The fifth electron miniband of a CdTe/CdMgTe superlattice with ten layers in 37.8 nm

At zero in-plane momentum, an electron's envelope u(z) has H = −(d/dz) p (d/dz) + V, with p = (38.1/m) meV nm² for a relative mass m. These model layers repeat without end:

layer | material | d (nm) | V (meV) | m
1 | Cd0.7Mg0.3Te | 1.5 | 360 | 0.12
2 | CdTe | 5 | 0 | 0.1
3 | Cd0.7Mg0.3Te | 2 | 360 | 0.12
4 | CdTe | 7 | 0 | 0.1
5 | Cd0.7Mg0.3Te | 2 | 360 | 0.12
6 | CdTe | 7 | 0 | 0.1
7 | Cd0.7Mg0.3Te | 1.5 | 360 | 0.12
8 | CdTe | 4 | 0 | 0.1
9 | Cd0.7Mg0.3Te | 0.8 | 360 | 0.12
10 | CdTe | 7 | 0 | 0.1

Enclose miniband 5 for all Bloch vectors, in meV.

All bounds are rounded outwards (lower ones down, upper ones up). Widths, gaps and percentages come from the printed bounds.

A free (Neumann) cut lets u jump, so it can only lower the levels. A hard (Dirichlet) one forces u = 0, and can only raise them. Neither leaves any dependence on the Bloch vector. Cutting all ten interfaces leaves boxes with levels V + p(jπ/d)², from j = 0 if free and j = 1 if hard. Here p ≈ 317.50, 381.00, 317.50, 381.00, 317.50, 381.00, 317.50, 381.00, 317.50, 381.00 and pπ²/d² ≈ 1392.7, 150.41, 783.40, 76.741, 783.40, 76.741, 1392.7, 235.02, 4896.2, 76.741. Rounded outwards, the free levels start 0, 0, 0, 0, 0, 76 and the hard ones 77, 77, 77, 151, 236, 307.

Cutting through the middles of layers 1, 3, 5, 7 and 9 leaves five wells.

between layers | lowest free levels ≥ | lowest hard levels ≤
1 and 3 | 56.77, 224.61 | 85.50, 342.55
3 and 5 | 38.38, 150.19 | 48.85, 195.46
5 and 7 | 36.60, 145.74 | 50.46, 202.02
7 and 9 | 58.52, 278.23 | 139.32, 559.82
9 and 1 | 29.92, 131.44 | 55.95, 224.11

Sorted, these put miniband 5 in [58.52, 139.32] and miniband 6 above 131.44, which doesn't separate them.

Each level is certified by a count. A layer's solution with end values u and w gives ⟨H − E⟩ = a(u² + w²) − 2buw, where q = √(|E − V|/p), a = pq cot qd and b = pq/sin qd (hyperbolic if E < V). Adding these forms gives an exact Schur complement, a cyclic matrix in which neighbouring interfaces couple by −b (the last by +b if u is antiperiodic). So the levels below E number Σ ⌊qd/π⌋, over layers with E > V, plus that matrix's negative pivots (Wittrick–Williams).

By Floquet theory the bottom of miniband 5 is the fifth periodic level. At E = 90.6, with p and q unrounded in the later columns:

layer | E − V | q | qd | a | b
1 | −269.4 | 0.9211 | 1.382 | 331.8409 | 156.7924
2 | 90.6 | 0.4876 | 2.438 | −219.0728 | 287.2481
3 | −269.4 | 0.9211 | 1.842 | 307.5273 | 95.0714
4 | 90.6 | 0.4876 | 3.413 | 666.3731 | −691.7888
5 | −269.4 | 0.9211 | 1.842 | 307.5273 | 95.0714
6 | 90.6 | 0.4876 | 3.413 | 666.3731 | −691.7888
7 | −269.4 | 0.9211 | 1.382 | 331.8409 | 156.7924
8 | 90.6 | 0.4876 | 1.951 | −74.1589 | 200.0454
9 | −269.4 | 0.9211 | 0.737 | 466.2418 | 363.1073
10 | 90.6 | 0.4876 | 3.413 | 666.3731 | −691.7888

From the interface before layer 1, the diagonal is 998.2140, 112.7681, 88.4545, 973.9004, 973.9004, 973.9004, 998.2140, 257.6820, 392.0829, 1132.6149 and the corner entry 691.7888. These rounded entries have pivots 998, 88.1, −848, 985, 488, 955, 497, 208, 200, 0.043, of the same signs as the exact ones, so the count is 3 + 1 = 4 and the bottom is above 90.6.

The top of miniband 5 is the fifth antiperiodic level. At E = 90.8:

layer | E − V | q | qd | a | b
1 | −269.2 | 0.9208 | 1.381 | 331.761 | 156.825
2 | 90.8 | 0.4882 | 2.441 | −220.514 | 288.481
3 | −269.2 | 0.9208 | 1.842 | 307.434 | 95.104
4 | 90.8 | 0.4882 | 3.417 | 657.527 | −683.328
5 | −269.2 | 0.9208 | 1.842 | 307.434 | 95.104
6 | 90.8 | 0.4882 | 3.417 | 657.527 | −683.328
7 | −269.2 | 0.9208 | 1.381 | 331.761 | 156.825
8 | 90.8 | 0.4882 | 1.953 | −74.705 | 200.439
9 | −269.2 | 0.9208 | 0.737 | 466.192 | 363.131
10 | 90.8 | 0.4882 | 3.417 | 657.527 | −683.328

From the interface before layer 1, the diagonal is 989.288, 111.247, 86.920, 964.961, 964.961, 964.961, 989.288, 257.056, 391.487, 1123.719 and the corner entry −683.328. These rounded entries have pivots 989, 86.4, −876, 975, 486, 946, 496, 207, 198, −0.21, of the same signs as the exact ones, so the count is 3 + 2 = 5 and the top is below 90.8.

Bisecting on the same count gives the levels for each choice of cut:

cut at | bottom ≥ | top ≤ | excess over the last row's width | time
every interface | 0 | 236 | 1.2×10⁵% | –
every barrier | 58.52 | 139.32 | 4.1×10⁴% | 0.5 s
middle of layer 1 only | 87.80 | 91.84 | 1961% | 66 ms on average
middle of layer 2 only | 70.7 | 157.4 | 4.4×10⁴% | –
middle of layer 3 only | 90.420 | 91.151 | 273% | –
middle of layer 4 only | 70.6 | 155.2 | 4.3×10⁴% | –
middle of layer 5 only | 90.359 | 91.035 | 245% | –
middle of layer 6 only | 69.9 | 155.4 | 4.4×10⁴% | –
middle of layer 7 only | 81.2 | 101.5 | 1.0×10⁴% | –
middle of layer 8 only | 89.7 | 157.4 | 3.4×10⁴% | –
middle of layer 9 only | 69.9 | 115.1 | 2.3×10⁴% | –
middle of layer 10 only | 72.9 | 157.4 | 4.3×10⁴% | –
no cut | 90.600 | 90.796 | – | 83 ms

The free cut in layer 9 loses about 21 at the bottom. Adding γu² just after it and subtracting γu² just before it changes nothing in the uncut crystal, but makes the bound 82.687 at γ = −120, 90.555 at γ = −240 and 75.332 at γ = −480 meV nm. These γ are chosen from the uncut crystal's edge state, as about half, once and twice its p(du/dz)/u ≈ −242 there.

With no cut, the bottom is also at most 90.601 and the top at least 90.795, so the width lies in [0.194, 0.196]. Miniband 4 ends in [69.951, 69.952], so the gap below lies in [20.648, 20.650]. Miniband 6 starts in [157.371, 157.372], so the gap above lies in [66.575, 66.577].